Choosing moments to bound the energy of a nine-site piece of the square lattice in the attractive Hubbard model

The sites, with one orbital each, lie on a square grid:

 1   2   3   4
 5   6   7
     8   9

The 11 nearest-neighbour bonds are 1–2–3–4, 5–6–7, 8–9, 1–5, 2–6, 3–7, 6–8 and 7–9. The Hamiltonian is H = −t Σ hᵢⱼ + U Σ nᵢ↑nᵢ↓, where hᵢⱼ = Σσ (c†ᵢσ cⱼσ + h.c.) hops along a bond. Here t = 1 and U = −4, so energies are in units of t.

E₀ is the lowest energy of this finite lattice model with five electrons. Which of 10 families of constraints raise a lower bound on it most cheaply?

Bounds are rounded outwards (lower ones down, upper ones up). Unless stated otherwise, gaps and percentages come from the printed numbers.

The one-electron levels are ±2.715, ±1.414, ±1.276 and 0 (three times), so five free electrons leave an open shell, with one in the orbital at −1.276, at a total of −9.53. With the interaction, the best determinant found gives E₀ ≤ −12.9465, and a Lanczos vector of spin 1/2 over 3024 determinants gives E₀ ≤ −13.7763. Their difference, 0.8298, serves as the correlation energy.

A ground state chosen with total Sᶻ = ½ makes the matrix ⟨A†B⟩ positive semidefinite for A, B in any list of operators, and has ⟨A†(Σnᵢ − 5)⟩ = ⟨A†(Sᶻ − ½)⟩ = 0, so the least ⟨H⟩ under these conditions is a lower bound. The first list has 1, cᵢσ, nᵢ, nᵢ↑nᵢ↓, cᵢ↑cᵢ↓, the spins Sᵢ and their adjoints. Operators that lead to an impossible sector are set to annihilate the state. Averaging over the symmetry (1↔9, 2↔7, 5↔8) leaves 282 unknown moments, and the bound is −17.5347, which up to rounding is the free value plus U for two pairs. No state has the optimal moments found. They make site 1 empty, single and double with probabilities p₀ = 0.667, p₁ = 0.020 and p₂ = 0.313, for which Cauchy–Schwarz limits √(⟨h₁₂⟩² + ⟨h₁₅⟩²) to √(8p₁)(√p₀ + √p₂) = 0.55, yet they have √(1.073² + 1.081²) = 1.52.

At site 2 the equations of motion are
  [c₂↑, H] = −c₁↑ − c₃↑ − c₆↑ − 4n₂↓c₂↑,
  [n₂↓c₂↑, H] = −4n₂↓c₂↑ − (n₂↓c₁↑ − S⁻₂c₁↓ + c†₁↓c₂↑c₂↓) − (n₂↓c₃↑ − S⁻₂c₃↓ + c†₃↓c₂↑c₂↓) − (n₂↓c₆↑ − S⁻₂c₆↓ + c†₆↓c₂↑c₂↓).
They suggest some of these 10 candidates, each taken together with adjoints, spin-rotated images and i ↔ j:
- Hubbard operators: nᵢ↓cᵢ↑ on the 9 sites
- bond hops: c†ᵢσ cⱼσ′ on the 11 bonds
- bond pairs: cᵢσ cⱼσ′ on the 11 bonds
- charge-dressed electrons: nᵢcⱼ↑ on the 11 bonds
- pair-dressed holes: c†ⱼ↓cᵢ↑cᵢ↓ on the 11 bonds
- exchange operators: Sᵢ·Sⱼ on the 11 bonds
- spin twists: Sᵢ×Sⱼ on the 11 bonds
- distant charge dressings: nᵢcₖ↑ on the 13 pairs i, k two bonds apart
- distant pair dressings: c†ₖ↓cᵢ↑cᵢ↓ on the 13 pairs i, k two bonds apart
- three-site density matrices: ρ ⪰ 0 on the 19 connected triples

Each round tries every candidate left. The table gives the share of the remaining gap that it closes, and in brackets the moments that it adds. Of those that close at least 2% and a third of the round's largest share, the best per added moment is kept. A row ends when its family is kept, and too large means over 3500 moments. Nothing tried in round 5 reaches 2%, so we stop there. Figures for sets whose bounds aren't printed use unrounded values.

candidate | round 1 | round 2 | round 3 | round 4 | round 5
Hubbard operators | 72% (120)
bond hops | 54% (630) | 2% (606) | 1% (546) | <0.1% (527) | 1% (372)
bond pairs | 0% (277) | 0% (253) | 0.1% (231) | 0.2% (193) | 0.1% (152)
charge-dressed electrons | 0% (402) | 37% (522)
pair-dressed holes | 0% (375) | 14% (507) | 33% (796)
exchange operators | 0% (147) | 0% (147) | 0% (147) | 0% (147) | 0% (79)
spin twists | 0% (110) | 0% (110) | <0.1% (110) | 0% (110) | <0.1% (58)
distant charge dressings | 0% (507) | 8% (605) | 15% (864) | 14% (1181) | too large
distant pair dressings | 0% (483) | 11% (639) | 17% (1035) | 18% (1301) | too large
three-site density matrices | 66% (1688) | 35% (1608) | 22% (1390) | 17% (1178)

round | added | moments | largest block | seconds for the kept set | E₀ ≥ | gap/correlation energy
1 | Hubbard operators | 402 | 17 | 0.1 | −14.8444 | 129%
2 | charge-dressed electrons | 924 | 24 | 0.7 | −14.4543 | 82%
3 | pair-dressed holes | 1720 | 36 | 2.0 | −14.2284 | 54%
4 | three-site density matrices | 2898 | 36 | 14 | −14.1519 | 45%

The charge-dressed electrons work together with the Hubbard operators: they raise the bound by under 0.001 in round 1, but by 0.3901 in round 2. Once the Hubbard operators are in, the gain from three-site density matrices falls from 2.493 to 0.372. Leaving one family out of the final set multiplies its gap by 2.1 (Hubbard operators), 1.26 (charge-dressed electrons), 1.40 (pair-dressed holes) and 1.20 (three-site density matrices).

Here are some uncertified moments of the optima found, beside the symmetry-averaged trial state's. Spin correlations are left out where the energy needn't fix them yet.

moment | round 1 | round 2 | round 4 | trial state
⟨n₁⟩ | 0.533 | 0.504 | 0.506 | 0.353
⟨n₂⟩ | 0.617 | 0.651 | 0.626 | 0.455
⟨n₃⟩ | 0.769 | 0.813 | 0.859 | 1.266
⟨n₄⟩ | 0.241 | 0.212 | 0.215 | 0.351
⟨n₅⟩ | 0.490 | 0.471 | 0.475 | 0.481
⟨n₁↑n₁↓⟩ | 0.178 | 0.157 | 0.155 | 0.066
⟨n₂↑n₂↓⟩ | 0.203 | 0.201 | 0.182 | 0.102
⟨n₃↑n₃↓⟩ | 0.258 | 0.276 | 0.286 | 0.500
⟨n₄↑n₄↓⟩ | 0.071 | 0.059 | 0.055 | 0.110
⟨n₅↑n₅↓⟩ | 0.162 | 0.147 | 0.142 | 0.129
⟨h₁₂⟩ | 0.803 | 0.793 | 0.768 | 0.567
⟨h₁₅⟩ | 0.769 | 0.705 | 0.697 | 0.658
⟨h₂₃⟩ | 0.790 | 0.824 | 0.832 | 0.793
⟨h₂₆⟩ | 0.641 | 0.691 | 0.669 | 0.623
⟨h₃₄⟩ | 0.744 | 0.662 | 0.693 | 1.032
⟨S₁·S₂⟩ | – | – | −0.043 | −0.019
⟨S₁·S₅⟩ | – | – | −0.038 | −0.027
⟨S₂·S₃⟩ | – | – | −0.045 | −0.043
⟨S₂·S₆⟩ | – | – | −0.027 | −0.026

The mean occupations per one-electron orbital, each rounded on its own, are:

level | round 1 | round 2 | round 4 | trial state
−2.715 | 1.862 | 1.915 | 1.857 | 1.821
−1.414 | 1.309 | 1.281 | 1.300 | 0.947
−1.276 | 1.157 | 1.137 | 1.232 | 1.666
0.000 | 0.198 | 0.167 | 0.141 | 0.105
1.276 | 0.039 | 0.076 | 0.080 | 0.155
1.414 | 0.024 | 0.054 | 0.058 | 0.044
2.715 | 0.014 | 0.037 | 0.051 | 0.053

With the multipliers checked in interval arithmetic, the families kept give −14.1519 ≤ E₀ ≤ −13.7763. For other values of U, here is the bracket with the first list and Hubbard operators, and the share of it that one more family closes. Families that would need 1800 moments or more in the original model are left out.

U | −8 | −2 | 1 | 2 | 4 | 8 | 16
E₀ ≤ | −20.355 | −11.245 | −8.951 | −8.506 | −7.906 | −7.302 | −6.857
E₀ ≥ | −21.956 | −11.772 | −9.055 | −8.789 | −8.497 | −8.237 | −8.053
bond hops | 3% | 4% | 0% | 2% | 7% | 10% | 12%
bond pairs | 0% | 0% | 0% | 0% | 0% | 0% | 0%
charge-dressed electrons | 40% | 38% | 36% | 34% | 34% | 34% | 36%
pair-dressed holes | 20% | 14% | 21% | 17% | 12% | 7% | 4%
exchange operators | 0% | 0% | 0% | 0% | 0% | 0% | 0%
spin twists | 0% | 0% | 0% | 0% | 0% | 0% | 0%
distant charge dressings | 12% | 12% | 22% | 18% | 13% | 9% | 7%
distant pair dressings | 14% | 12% | 22% | 16% | 10% | 6% | 3%